16 to 28 fermions held together by a logarithmic potential in one dimension

N identical fermions move in the one-dimensional continuum at zero total momentum, with H = Σpᵢ²/2m + Σv(rᵢⱼ) over all pairs and v(r) = ln r. Units are ħ = m = 1. They have four spin states. Bound the bottom E of the spectrum when these hold 4 + 4 + 4 + 4, 5 + 5 + 5 + 5 or 7 + 7 + 7 + 7 particles.

Bounds are rounded outwards (lower ones down, upper ones up), with each boson energy in the summary rounded up. Gaps come from the printed numbers.

Pairs. At zero total momentum H is the sum over pairs of ap² + v with a = 2/N (Hall–Post), so an even pair is above that operator's lowest even level, and an odd pair above its lowest odd one. Even pairs outnumber odd ones by at most Σ(column − row) over the Young diagram whose columns are the spin populations.
Stars. H is also half the sum, over each choice of a central particle, of the others moving independently around it in ap² + v with a = 1/(N − 1) (Lévy-Leblond). They must fill its levels by Pauli's rule. Let Fₙ be the sum of the lowest n, and F′ₙ the same for particles that must vanish at the centre, which see each odd level twice. A spin state with n particles then contributes [(N − n)Fₙ + nF′ₙ₋₁]/2.
Upper bounds come from determinants of oscillator orbitals, the lowest being exp(−r²/2s). With Q quanta, their internal kinetic energy is (Q + (1/2)(N − 1))/2s, and their potential energy is a sum of Talmi integrals Iₖ, the means of v in the densities r²ᵏ exp(−r²/2s). As v is concave in r², any tangent α + λr² lies above it, and that solvable problem bounds E from the same side (envelope theory).

N = 4 + 4 + 4 + 4. At a = 1/8 the even and odd levels are at least −1.570 and 0.004. The diagram gives 0, so at least 60 of the 120 pairs are odd, and E ≥ 60 × (−1.570) + 60 × 0.004 ≥ −94.0. At a = 1/15 the lowest states are at or above −1.884, −0.310, 0.104, 0.493 and 0.708, so E ≥ 24 F₄ + 8 F′₃ = 24 × (−1.597) + 8 × (−0.127) ≥ −39.4. The determinant has Q = 24 and ⟨H⟩ = 15.75/s + ⟨V⟩. At s = 0.263, ⟨H⟩ ≈ 59.9 − 58.7 and E ≤ 1.2. The tangent at r = 1.05 has α ≈ −0.4512 and λ ≈ 0.4535, so E ≤ 120α + 31.5√(32λ) ≤ 65.9.

N = 5 + 5 + 5 + 5. At a = 1/10 the even and odd levels are at least −1.682 and −0.107. The diagram gives −10, so at least 100 of the 190 pairs are odd, and E ≥ 90 × (−1.682) + 100 × (−0.107) ≥ −162.1. At a = 1/19 the lowest states are at or above −2.003, −0.428, −0.015, 0.375, 0.590 and 0.817, so E ≥ 30 F₅ + 10 F′₄ = 30 × (−1.481) + 10 × (−0.106) ≥ −45.5. The determinant has Q = 40 and ⟨H⟩ = 24.75/s + ⟨V⟩. At s = 0.261, ⟨H⟩ ≈ 94.8 − 73.5 and E ≤ 21.3. The tangent at r = 1.16 has α ≈ −0.3516 and λ ≈ 0.3716, so E ≤ 190α + 49.5√(40λ) ≤ 124.1.

N = 7 + 7 + 7 + 7. At a = 1/14 the even and odd levels are at least −1.850 and −0.276. The diagram gives −42, so at least 210 of the 378 pairs are odd, and E ≥ 168 × (−1.850) + 210 × (−0.276) ≥ −368.8. At a = 1/27 the lowest states are at or above −2.178, −0.604, −0.190, 0.199, 0.414, 0.641, 0.787 and 0.947, so E ≥ 42 F₇ + 14 F′₆ = 42 × (−0.931) + 14 × 0.472 ≥ −32.5. The determinant has Q = 84 and ⟨H⟩ = 48.75/s + ⟨V⟩. At s = 0.258, ⟨H⟩ ≈ 189.0 − 88.8 and E ≤ 100.2. The tangent at r = 1.36 has α ≈ −0.1925 and λ ≈ 0.2703, so E ≤ 378α + 97.5√(56λ) ≤ 306.6.

Summary. The first bound puts every pair in the even level. The gap is between the best lower bound and the upper one, relative to the trial state's kinetic energy.
N | no Pauli rule | parity | stars | upper bound | gap
4 + 4 + 4 + 4 | −188.4 | −94.0 | −39.4 | 1.2 | 68% (stars)
5 + 5 + 5 + 5 | −319.6 | −162.1 | −45.5 | 21.3 | 70% (stars)
7 + 7 + 7 + 7 | −699.3 | −368.8 | −32.5 | 100.2 | 70% (stars)
Subtracting the energy of a Gaussian state of as many bosons proves that antisymmetry costs at least −39.4 + 182.5 = 143.1 for N = 16, −45.5 + 310.2 = 264.7 for N = 20 and −32.5 + 680.8 = 648.3 for N = 28.